Entropy of a five-state model with exclusions up to second neighbours on the square lattice

Each site of the infinite square lattice is in one of the states a, b, c, d, e. Horizontal, vertical and diagonal neighbours may not form the pairs bb, cc, dd or ee, in either order. All allowed configurations have weight 1. Bound κ = lim Z^(1/N), where Z sums these weights on a rectangle of N sites with free boundaries. The entropy per site is ln κ.

Bounds are rounded outwards (lower ones down, upper ones up), and the gaps between them come from the printed numbers.

Let λₙ and μₙ be the growth factors of Z per row on an open strip and on a cylinder, with rows of n sites. Building Z column by column instead uses a matrix S that is symmetric, because the weights are mirror symmetric. Rayleigh's principle for S, with half of a strip as trial vector, gives κ^(n−m) ≥ λₙ/λₘ for odd m < n, and tr Sⁿ gives κⁿ ≤ μₙ for even n (Calkin–Wilf).

Each growth factor is the top eigenvalue of a transfer matrix T. Rows equivalent under spatial symmetry, exchanging d with e, exchanging c with d or exchanging b with c form one class, as do those joined by a slash, which continue alike. Entry (i, j) sums the weights of all rows of class j that can follow one of class i. Rows that are forbidden, or that nothing can follow, are left out.

Strip of 1, on a, b: T = [1 4; 1 3], so λ₁ = 2 + √5 ≈ 4.2361.
Strip of 2, on aa, ab, bc: T = [1 8 12; 1 6 6; 1 4 2] has the characteristic factor x³ − 9x² − 24x + 4, so λ₂ ≈ 11.125. Closing it changes nothing, so μ₂ = λ₂.
Strip of 3, on aaa, aab, aba/bab, abc, bac, bcb, bcd: T = [1 8 8 24 12 12 24; 1 7 6 15 9 6 12; 1 6 6 12 6 6 6; 1 5 4 6 4 2 2; 1 6 4 8 7 2 6; 1 4 4 4 2 2 0; 1 4 2 2 3 0 1] maps (38, 26, 21, 13, 17, 10, 8) to (1242, 850, 686, 434, 569, 332, 269), so 686/21 ≤ λ₃ ≤ 269/8. Numerically, λ₃ ≈ 33.057.
Cylinder of 3, on aaa, aab, abc, bcd: T = [1 12 36 24; 1 9 18 6; 1 6 6 0; 1 3 0 0] maps (31, 18, 9, 4) to (667, 379, 193, 85), so 379/18 ≤ μ₃ ≤ 667/31. Numerically, μ₃ ≈ 21.260.
Strip of 4, on aaaa, aaab, aaba, aabc, abab/baab, abac, abca, abcb/bacb, abcd, baac, babc, bacd, bcbc, bcbd, bcdb, bcde: T = [1 8 8 24 12 24 12 48 48 12 24 48 12 48 24 24; 1 7 7 18 9 18 9 30 30 9 15 30 6 24 12 12; 1 7 6 15 9 15 6 24 18 9 15 24 6 18 6 6; 1 6 5 11 6 10 4 12 10 6 8 12 2 6 2 2; 1 6 6 12 9 12 6 24 12 6 12 12 6 12 6 0; 1 6 5 10 6 11 4 12 10 7 8 16 2 8 2 4; 1 6 4 8 6 8 2 8 4 7 8 12 2 4 0 2; 1 5 4 6 6 6 2 8 2 4 6 4 2 2 0 0; 1 5 3 5 3 5 1 2 2 5 3 7 0 1 0 1; 1 6 6 12 6 14 7 16 20 7 8 20 2 12 6 8; 1 5 5 8 6 8 4 12 6 4 6 6 2 4 2 0; 1 5 4 6 3 8 3 4 7 5 3 9 0 3 1 2; 1 4 4 4 6 4 2 8 0 2 4 0 2 0 0 0; 1 4 3 3 3 4 1 2 1 3 2 3 0 1 0 0; 1 4 2 2 3 2 0 0 0 3 2 2 0 0 0 0; 1 4 2 2 0 4 1 0 2 4 0 4 0 0 0 1] maps (45, 31, 25, 16, 20, 17, 14, 10, 8, 21, 13, 11, 8, 6, 5, 5) to (4273, 2903, 2419, 1512, 1941, 1600, 1288, 976, 782, 1978, 1211, 1006, 739, 590, 456, 482), so 456/5 ≤ λ₄ ≤ 590/6. Numerically, λ₄ ≈ 94.764.
Cylinder of 4, on aaaa, aaab, aabc, abab, abac, abcb, abcd, bcbc, bcbd, bcde: T = [1 16 48 8 24 48 96 12 48 24; 1 13 30 6 15 27 42 6 18 6; 1 10 17 4 8 12 16 2 4 2; 1 12 24 6 12 24 24 6 12 0; 1 10 16 4 9 12 16 2 6 2; 1 9 12 4 6 10 6 2 2 0; 1 7 8 2 4 3 7 0 1 1; 1 8 8 4 4 8 0 2 0 0; 1 6 4 2 3 2 2 0 1 0; 1 4 4 0 2 0 4 0 0 1] maps (26, 15, 8, 12, 8, 6, 4, 5, 3, 2) to (1862, 1079, 586, 872, 592, 453, 302, 348, 219, 152), so 348/5 ≤ μ₄ ≤ 152/2. Numerically, μ₄ ≈ 73.350.

Each eigenvalue lies between a Rayleigh quotient and the largest ratio (Tv)ᵢ/vᵢ of a positive vector (Collatz–Wielandt), and what follows uses those enclosures unrounded, or the exact values. The table takes the best m, and gives the least gap so far in ln κ over the entropy, Δ ≈ 1.06 per site. The time at n = 5 includes finding μ₅.
n | m | κ ≥ | κ ≤ | gap/Δ | time
2 | 1 | 2.6262 | 3.3355 | 23% | <0.01 s
3 | 1 | 2.7935 | – | 17% | <0.01 s
4 | 3 | 2.8666 | 2.9266 | 2.0% | 0.01 s
5 | 3 | 2.8812 | – | 1.5% | 0.04 s
6 | 5 | 2.8875 | 2.8942 | 0.22% | 0.3 s
7 | 5 | 2.8887 | – | 0.18% | 0.4 s
8 | 7 | 2.88922 | 2.89011 | 0.029% | 13 s

Parity matters here: λ₃/λ₂ = 2.971 exceeds κ and μ₃^(1/3) = 2.770 is below κ.

Altogether 1.06098 ≤ ln κ ≤ 1.06130. With activities exp(∓0.05) for state a, μ₈ gives κ ≤ 2.81760 and κ ≤ 2.96542. By convexity, with κ ≥ 2.88922, its share ρ of the sites obeys 0.502 ≤ ρ ≤ 0.521.